Jaynes–Cummings–Hubbard model on the kagome lattice at filling 1

Each site of the infinite kagome lattice (corner-sharing triangles) holds any number of photons a, and one two-level atom with lowering operator σ, so that n = a†a + σ†σ counts excitations. A site has 4 neighbours.
H = −Σ_⟨ij⟩ K_ij + Σ u_i, with K_ij = a_i†a_j + h.c. and u = −15σ†σ − 30(a†σ + σ†a).
Bound e, the lowest energy per site at mean density ⟨n⟩ = 1.

Bounds and percentage ranges are rounded outwards (lower ends down, upper ends up), and the tail's coefficients down. Gaps and other percentages come from the printed numbers.

Anderson's bound writes H as a sum of overlapping cluster Hamiltonians h, each at least its lowest level. A chemical potential handles the density: replacing u by v = u + 17.5n shifts e by 17.5. Each h conserves N = Σ n, so small N can be diagonalized (levels at or near the minimum are rounded down, to certified floors). For the tail of large N, h is bounded by a sum of one-site floors, since ±K_ij ≤ n_i + n_j, and a tangent to the lower polariton, −15/2 − √(225/4 + 900n), gives u ≥ −2809/91 − (900/91)n.
A bond has h = −K₁₂ + ¼(v₁ + v₂). On |σ, σ⟩, |a, σ⟩, |a, a⟩, |aσ, 0⟩, |a², 0⟩ (symmetrized) it is [5/4, −(15/2)√2, 0, 0, 0; −(15/2)√2, 5, −(15/2)√2, −1, 0; 0, −(15/2)√2, 35/4, 0, −2; 0, −1, 0, 5, −(15/2)√2; 0, 0, −2, −(15/2)√2, 35/4]. For N = 0…5 the lowest levels are 0, −5.625, −10.6167, −10.597, −10.093, −9.248. For whole n the floor is (657/728)n − 7.7171 ≥ 0.89n − 7.7171 on each end, so h ≥ 0.89N − 15.4342, which is at least −10.0942 from N = 6 on. So e ≥ −17.5 + 2 × (−10.6167) ≥ −38.734.

Trial states bound e from above. The best Gutzwiller product of one-site states that was found has n = 1. On-site energy −38.423 and hopping 0 give e ≤ −38.423. Products of clusters of 2 sites, holding 1/4 of the bonds, give −38.442. Those of 3 sites, holding 1/2 of the bonds, give −38.465. A pair gas starts from n = 1 everywhere, each site in its lowest state, with energy −38.423. Exciting a bond to the normalized first-order correction to its two sites costs Δ = 26.35, with matrix element τ = 1.016. Let ψ be the square root of a distribution that excites disjoint bonds with weight y² each, y = 0.038. As ψ ≥ 0 and no off-diagonal element of H is positive, other hops can be dropped, and a bond that is excited with probability w adds at most w(Δ − 2τ/y). The monomer–dimer recursion gives w ≥ 0.001429. With 2 bonds per site that adds at most −0.077, so e ≤ −38.500.

In the table, a cluster's bonds first have equal weights within a class, each with its share of its ends. Then each u, n and bond gets its own weight. The chemical potential is optimized for every entry. Sectors up to the listed N are certified one by one, on symmetric states, which hold the lowest level by Perron–Frobenius. A star is all the bonds at one site. A star's rim is the bonds among its tips. An asterisk means that the tail's floor is reached, so a higher N could do better. Gaps from the reweighted bounds to −38.500 are relative to T = 0.153, the size of the retained hopping energy in the pair gas.
clusters | sites | N ≤ | states in the largest sector | e ≥ (equal) | e ≥ (reweighted) | gap | seconds
bonds | 2 | 18 | 37 | −38.734 | −38.734 | 153% | 0.04
pairs of adjacent bonds | 3 | 15 | 466 | −38.636 | −38.605* | 69% | 0.7
triangles | 3 | 10 | 77 | −38.603 | −38.603 | 67% | 0.07
stars | 5 | 32 | 70091 | −38.554 | −38.523* | 15% | 42
stars with their rims | 5 | 23 | 51368 | −38.560 | −38.523* | 15% | 25

For the stars, leaving the weights of n or of u unoptimized gives −38.543 or −38.554. With all weights free, also making equivalent sites agree on every P(n) up to n = 4 gives −38.522. Thus −38.522 ≤ e ≤ −38.500, and the Gutzwiller bound is too high by 50% to 65% of T.

With the hopping scaled by s, using reweighted triangles (the Gutzwiller bound stays at −38.423):
s | e ≥
1/4 | −38.434
1/2 | −38.466
3/4 | −38.521
5/4 | −38.713
3/2 | −38.853
2 | −39.232
As e is concave in s, the true hopping energy at s = 1 is at least (−38.853 + 38.5)/0.5 = −0.706 and at most (−38.5 + 38.434)/0.75 = −0.088.